Quantum Max Cut on a triangle-free graph with 14 vertices and 18 edges

On 14 qubits, hᵢⱼ = (1 − SWAPᵢⱼ)/2 projects on a singlet. Bound the top eigenvalue λ of Σ hᵢⱼ over the 18 edges 1–2, 1–7, 2–3, 2–10, 3–4, 4–5, 5–6, 5–10, 6–7, 7–8, 7–12, 8–9, 8–14, 9–10, 10–11, 11–12, 12–13, 13–14.

Bounds are rounded outwards (lower ones down, upper ones up). Percentages come from the printed bounds, and the share of λ that the matching achieves is rounded down.

Any state's score bounds λ from below. A maximum cut, {1,3,4,6,8,10,12,14} | {2,5,7,9,11,13}, misses 3–4, 8–14, and scores 16/2 as a product state. Singlets on the matching 1–7, 2–10, 3–4, 5–6, 8–9, 11–12, 13–14 leave 1/4 on the other edges, and score 7 + 11/4 = 9.75.

From above, a star of d edges has Σh ≤ (d+1)/2, so the positive parts of 2⟨h⟩ − 1 form a fractional matching. Its dual, yᵢ + yⱼ ≥ 1 with y = 1/2 on every vertex, gives λ ≤ (18 + 7)/2 = 12.5.

Squares of Hermitian operators are nonnegative, and expand by h² = h and {hᵢⱼ, hᵢₖ} = (hᵢⱼ + hᵢₖ − hⱼₖ)/2. Images are under the 8 symmetries generated by (8 12)(9 11)(13 14), (1 6)(2 5)(3 4) and (1 11)(2 12)(3 13)(4 14)(5 8)(6 9)(7 10).
  (3 − 2(h₁,₂ + h₁,₇))² = 9 − 6(h₁,₂ + h₁,₇) − 2h₂,₇, weight 19, 4 images
  (9 − 6h₁,₂ − 4h₂,₃ − 3h₂,₁₀)² = 81 − 51h₁,₂ − 38h₂,₃ − 30h₂,₁₀ − 12h₁,₃ − 9h₁,₁₀ − 6h₃,₁₀, weight 15, 4 images
  (6 − 3h₂,₃ − 5h₃,₄)² = 36 − 19.5h₂,₃ − 27.5h₃,₄ − 7.5h₂,₄, weight 16, 4 images
  (4 − 2(h₁,₇ + h₆,₇) − (h₇,₈ + h₇,₁₂))² = 16 − 8(h₁,₇ + h₆,₇) − 4.5(h₇,₈ + h₇,₁₂) − 2h₁,₆ − (h₁,₈ + h₁,₁₂ + h₆,₈ + h₆,₁₂) − 0.5h₈,₁₂, weight 96, 2 images
The weighted sum is ≥ 0, with constant 4×19×9 + 4×15×81 + 4×16×36 + 2×96×16 = 10920. Dropping non-edges, each coefficient of −h should reach 882:
  1–2, 5–6, 8–9, 11–12: 19×6 + 15×51 = 879, short by 3 each
  1–7, 6–7, 9–10, 10–11: 19×6 + 96×8 = 882
  2–3, 4–5, 8–14, 12–13: 15×38 + 16×19.5 = 882
  2–10, 5–10, 7–8, 7–12: 15×30 + 96×4.5 = 882
  3–4, 13–14: 2×16×27.5 = 880, short by 2 each
Since h ≤ 1, λ ≤ (10920 + 16)/882 < 12.3991.

Diagonalization certifies 11.2379 ≤ λ ≤ 11.2380. Measured from the lower end, the stars are 11% off and these squares 10%. At level k of a hierarchy, a semidefinite program finds the best sum of squares of degree-k polynomials in Paulis or swaps:
  Pauli level 1 (22 moments): λ ≤ 16.3517, 46% off
  swap level 1 (496 moments, 0.2 s): λ ≤ 11.5623, 2.9% off
  Pauli level 2 (496 moments, 0.5 s): λ ≤ 11.3328, 0.84% off
  swap level 1 plus products of two edges (1552 moments, 3 s): λ ≤ 11.2410, 0.028% off

Uncertified ⟨h⟩ at swap level 1 (in brackets, the top eigenstate), for one edge of each symmetry class: 0.78 (0.81) on 1–2, 0.62 (0.58) on 1–7, 0.54 (0.39) on 2–3, 0.54 (0.56) on 2–10, 0.84 (0.94) on 3–4. The relaxation puts 7.559 on the 21 pairs within {1…7}, where a total spin ≥ 1/2 allows (7 − 1)(7 + 3)/8 = 7.5. That constraint with its symmetry images gives 11.5519, closing 3% of the gap.

Total spin 7 scores 0. For each lower total spin S, the top eigenvalue, and its bound from swap level 1 with ⟨hS²⟩ = S(S+1)⟨h⟩ imposed:
  S = 6, irrep [13,1], dimension 14 − 1 = 13: x/2 ≈ 2.925, where x⁴ − 10x³ + 29x² − 29x + 8 = 0; bound 2.934
  S = 5, irrep [12,2], dimension 91 − 14 = 77: 5.569; bound 5.732
  S = 4, irrep [11,3], dimension 364 − 91 = 273: 7.285; bound 7.848
  S = 3, irrep [10,4], dimension 1001 − 364 = 637: 8.866; bound 9.530
  S = 2, irrep [9,5], dimension 2002 − 1001 = 1001: 9.933; bound 10.699
  S = 1, irrep [8,6], dimension 3003 − 2002 = 1001: 10.797; bound 11.387
  S = 0, irrep [7,7], dimension 3432 − 3003 = 429: 11.238; bound 11.555
Only S = 0 and 1 have bounds reaching λ.

By the printed squares alone, the matching achieves 9.75/12.3991 ≥ 78.6% of λ.